Grand potential of free fermions on the hyperoctagon lattice at T = 1/2

The infinite hyperoctagon lattice has sites A, B, C and D in each cell (r₁,r₂,r₃). The bonds are A–B, A–C(1,0,0), A–D(0,0,−1), B–C, B–D, C–D(0,1,0) and their translates, where a bare letter means cell 0. Spinless fermions hop with the one-particle matrix h, whose elements are −1 on every bond, with site energies 1 on A and −1 on B, C, D measured from the chemical potential. With Boltzmann's constant 1, bound W = −1/4 − T ln 2 − Ω, where Ω is the grand potential per site.

Bounds are rounded outwards (lower ones down, upper ones up), and the gaps between them come from the printed numbers.

Over h's eigenvalues ε, Ω = ⟨ε⟩/2 − T⟨ln 2cosh(ε/2T)⟩. So W is the mean of g(x) = (1/2) ln cosh(√x) over the spectrum of x = h². As a sum of T ln(1 + x/ν²) over Matsubara frequencies ν, g has derivatives of alternating sign. The largest absolute row sum of h is 4, so x ≤ 16.

Summing the squares in a row of hᵏ gives the diagonal of h²ᵏ.
At A, h²: 4×1² = 4; h⁴: 4² + 6×1² = 22; h⁶: 3×6² + 4² + 18×1² = 142; h⁸: 22² + 6×9² + 3×4² + 6×2² + 24×1² = 1066.
At B, C and D, h²: 4×1² = 4; h⁴: 4² + 2×2² + 6×1² = 30; h⁶: 3×8² + 6² + 2×3² + 16×1² = 262; h⁸: 30² + 2×20² + 2×13² + 4×9² + 3×4² + 10×2² + 24×1² = 2474.

For k = 0, 1, …, the moments mₖ = ⟨xᵏ⟩ begin 1, 4, 28, 232, 2122, 20704, 211258, 2227894. The means of (16 − x)xᵏ begin 12, 36, 216, 1590, 13248, 120006.

A Gauss, Radau or Lobatto rule replaces the spectrum by a few weighted nodes with the same moments up to order K, fixing none, one or both ends of x's range as nodes. The others are the roots of a polynomial that is orthogonal under the weight which vanishes at those ends. The rule integrates a Hermite interpolant of g, whose remainder has one sign, so rules with a node at 0 give lower bounds and the others upper bounds.
K = 1: Lobatto gives (3/4) g(0) + (1/4) g(16), so W ≥ 0.413.
   Gauss gives g(4), so W ≤ 0.663.
K = 2: Radau gives (3/7) g(0) + (4/7) g(7), so W ≥ 0.559.
   Radau gives (12/13) g(3) + (1/13) g(16) ≈ 0.494 + 0.127, so W ≤ 0.621.
K = 3: Lobatto gives (3/8) g(0) + (3/5) g(6) + (1/40) g(16) ≈ 0 + 0.529 + 0.041, so W ≥ 0.570.
   Gauss, from the roots of x² − 10x + 12, gives 0.6387 g(5 − √13) + 0.3613 g(5 + √13) ≈ 0.185 + 0.405, so W ≤ 0.590.
K = 4: Radau, from the roots of 6x² − 83x + 233, gives (69/233) g(0) + 0.4966 g((83 − √1297)/12) + 0.20726 g((83 + √1297)/12) ≈ 0 + 0.3239 + 0.2547, so W ≥ 0.5786.
   Radau, from the roots of 18x² − 157x + 147, gives 0.567795 g(1.0668) + 0.421951 g(7.6554) + (23/2243) g(16) ≈ 0.13032 + 0.43833 + 0.01696, so W ≤ 0.5857.
K = 5: Lobatto, from the roots of 294x² − 3708x + 9263, gives 0.27780 g(0) + 0.46176 g(3.432) + 0.25688 g(9.180) + 0.0035616 g(16) ≈ 0 + 0.2733 + 0.3004 + 0.0059, so W ≥ 0.5796.
   Gauss, from the roots of 46x³ − 756x² + 2983x − 1436, gives 0.43171 g(0.55749) + 0.42602 g(5.2880) + 0.14227 g(10.589) ≈ 0.0553 + 0.3443 + 0.1823, so W ≤ 0.5819.
K = 6: Radau, from the roots of 718x³ − 14514x² + 84102x − 127801, gives 0.24420 g(0) + 0.34611 g(2.3863) + 0.31312 g(6.7071) + 0.096567 g(11.121) ≈ 0 + 0.15508 + 0.29782 + 0.12761, so W ≥ 0.58051.
   Radau, from the roots of 6862x³ − 104634x² + 373974x − 147725, gives 0.3999 g(0.4500) + 0.419686 g(4.77094) + 0.178959 g(10.0274) + 0.001454 g(16) ≈ 0.041971 + 0.315539 + 0.221483 + 0.002404, so W ≤ 0.58140.

Gaps are relative to the last row's midpoint, W ≈ 0.581, and some odd K are skipped.
K | W ≥ | W ≤ | gap/W
6 | 0.58051 | 0.58140 | 0.15%
7 | 0.58068 | 0.58103 | 0.060%
8 | 0.58084 | 0.58097 | 0.022%
10 | 0.580883 | 0.580904 | 0.0036%
12 | 0.5808898 | 0.5808930 | 0.00055%
14 | 0.58089093 | 0.58089145 | 9.0×10⁻⁵%
These rules and 14 exact moments took 0.5 s. The high-temperature series begins 1 − 7/6 + 116/45 − 18037/2520 ≈ −4.746, with growing terms. At K = 8, knowing only x ≤ 32 gives W ≤ 0.58100, and having no ceiling W ≤ 0.58103, which multiply the gap by 1.2 and 1.5.

The derivatives of ½√x tanh(√x/2T) and of √x alternate too. At K = 14, the first gives the energy −1.0577899 ≤ ⟨H − μN⟩ ≤ −1.0577836 per site, hence for the entropy s = (⟨H − μN⟩ − Ω)/T, 0.239349 ≤ s ≤ 0.239363. The second gives −1.116 ≤ Ω ≤ −1.103 at T = 0.